Temple's inequality for a sech-type well on the line

(a) A particle on the line has H = −d²/dx² + V with V = −8 sech²x − 2 sech⁴x + 6 sech⁶x (ħ²/2m = 1). E₀ is its lowest energy. Enclose E₀ from the mean and variance of H in simple states, with a proved bound on the next level.
(b) As in (a), with V = −12 sech²x − 2 sech⁴x + 6 sech⁶x.
(c) As in (a), with V = −20 sech²x − 2 sech⁴x + 6 sech⁶x.

Bounds are rounded outwards (lower ones down, upper ones up), and energy variances are rounded up. Gaps and percentages come from the rounded numbers as printed.

(a) The ground state has no node, so work among even states. Put y = sech²x ∈ (0, 1], so that y′ = −2y tanh x, tanh²x = 1 − y and V = −8y − 2y² + 6y³.

Let E₁ be the bottom of the rest of the spectrum in this sector. The Pöschl–Teller potential V₀ = −35y/4 has levels eₙ = −(5/2 − 2n)² for n < 5/4, and a continuum from 0. Since
  V − V₀ = 3y/4 − 2y² + 6y³ = 6y(y − 1/6)² + 7y/12 ≥ 0
min–max gives E₁ ≥ −1/4.

If E₁ ≥ ρ, then (H − E₀)(H − ρ) ≥ 0, so a state of mean energy η < ρ and variance σ² gives Temple's bounds η − σ²/(ρ − η) ≤ E₀ ≤ η. Take ρ = −1/4.

For ψ = φ = (sech x)^(3/2), (H + 9/4)ψ = (−17y/4 − 2y² + 6y³)φ. Averaging over the normalized φ², ⟨yⁿ⁺¹⟩/⟨yⁿ⟩ = (2n + 3)/(2(n + 2)), so ⟨y⟩ = 3/4, ⟨y²⟩ = 5/8, ⟨y³⟩ = 35/64, ⟨y⁴⟩ = 63/128, ⟨y⁵⟩ = 231/512 and ⟨y⁶⟩ = 429/1024. Then
  (ψ, (H + 9/4)ψ) = ⟨−17y/4 − 2y² + 6y³⟩ = −51/16 − 5/4 + 105/32 = −37/32
  ‖(H + 9/4)ψ‖² = ⟨289y²/16 + 17y³ − 47y⁴ − 24y⁵ + 36y⁶⟩ = 1445/128 + 595/64 − 2961/128 − 693/64 + 3861/256 = 437/256
so η = −9/4 − 37/32 = −109/32 and σ² = 437/256 − (37/32)² = 379/1024. Thus E₀ ≥ −109/32 − (379/1024)/(−1/4 + 109/32) = −2847/808 > −3.524.

So −3.524 ≤ E₀ ≤ −3.406, a gap of 10% of the zero-point energy (1.17). Numerically (uncertified) E₀ ≈ −3.4359. On the same scale the lower bound misses it by 7.5%, and the upper by 2.6%. By Eckart's inequality this state has a squared overlap of at least (ρ − η)/(ρ − E₀) ≥ (101/32)/(−1/4 + 3.524) ≥ 0.964 with the true one.

(b) Put y = sech²x ∈ (0, 1], so that y′ = −2y tanh x, tanh²x = 1 − y and V = −12y − 2y² + 6y³.

The Pöschl–Teller potential V₀ = −12y has levels eₙ = −(3 − 2n)² for n < 3/2, and a continuum from 0. Since
  V − V₀ + 1/6 = 1/6 − 2y² + 6y³ = 6y(y − 1/6)² + (1/6)(1 − y) ≥ 0
min–max gives E₁ ≥ −1 − 1/6 = −7/6.

Take ρ = −7/6.

For ψ = φ = sech²x, (H + 4)ψ = (−6y − 2y² + 6y³)φ. Averaging over the normalized φ², ⟨yⁿ⁺¹⟩/⟨yⁿ⟩ = 2(n + 2)/(2n + 5), so ⟨y⟩ = 4/5, ⟨y²⟩ = 24/35, ⟨y³⟩ = 64/105, ⟨y⁴⟩ = 128/231, ⟨y⁵⟩ = 512/1001 and ⟨y⁶⟩ = 1024/2145. Then
  (ψ, (H + 4)ψ) = ⟨−6y − 2y² + 6y³⟩ = −24/5 − 48/35 + 128/35 = −88/35
  ‖(H + 4)ψ‖² = ⟨36y² + 24y³ − 68y⁴ − 24y⁵ + 36y⁶⟩ = 864/35 + 512/35 − 8704/231 − 12288/1001 + 12288/715 = 98272/15015
so η = −4 − 88/35 = −228/35 and σ² = 98272/15015 − (88/35)² < 0.224. Thus E₀ ≥ −228/35 − 0.224/(−7/6 + 228/35) > −6.557.

So −6.557 ≤ E₀ ≤ −6.514, a gap of 2.8% of the zero-point energy (1.53). Numerically (uncertified) E₀ ≈ −6.5298. On the same scale the lower bound misses it by 1.8%, and the upper by 1.0%. By Eckart's inequality this state has a squared overlap of at least (ρ − η)/(ρ − E₀) ≥ (1123/210)/(−7/6 + 6.557) ≥ 0.992 with the true one.

(c) Put y = sech²x ∈ (0, 1], so that y′ = −2y tanh x, tanh²x = 1 − y and V = −20y − 2y² + 6y³.

The Pöschl–Teller potential V₀ = −20y has levels eₙ = −(4 − 2n)² for n < 2, and a continuum from 0. Since
  V − V₀ + 1/6 = 1/6 − 2y² + 6y³ = 6y(y − 1/6)² + (1/6)(1 − y) ≥ 0
min–max gives E₁ ≥ −4 − 1/6 = −25/6.

Take ρ = −25/6.

For ψ = φ = sech³x, (H + 9)ψ = (−8y − 2y² + 6y³)φ. Averaging over the normalized φ², ⟨yⁿ⁺¹⟩/⟨yⁿ⟩ = 2(n + 3)/(2n + 7), so ⟨y⟩ = 6/7, ⟨y²⟩ = 16/21, ⟨y³⟩ = 160/231, ⟨y⁴⟩ = 640/1001, ⟨y⁵⟩ = 256/429 and ⟨y⁶⟩ = 4096/7293. Then
  (ψ, (H + 9)ψ) = ⟨−8y − 2y² + 6y³⟩ = −48/7 − 32/21 + 320/77 = −976/231
  ‖(H + 9)ψ‖² = ⟨64y² + 32y³ − 92y⁴ − 24y⁵ + 36y⁶⟩ = 1024/21 + 5120/231 − 58880/1001 − 2048/143 + 49152/2431 = 919040/51051
so η = −9 − 976/231 = −3055/231 and σ² = 919040/51051 − (976/231)² < 0.151. Thus E₀ ≥ −3055/231 − 0.151/(−25/6 + 3055/231) > −13.2418.

So −13.2418 ≤ E₀ ≤ −13.2251, a gap of 0.60% of the zero-point energy (2.77). Numerically (uncertified) E₀ ≈ −13.23456. On the same scale the lower bound misses it by 0.26%, and the upper by 0.34%. By Eckart's inequality this state has a squared overlap of at least (ρ − η)/(ρ − E₀) ≥ (1395/154)/(−25/6 + 13.2418) ≥ 0.9981 with the true one.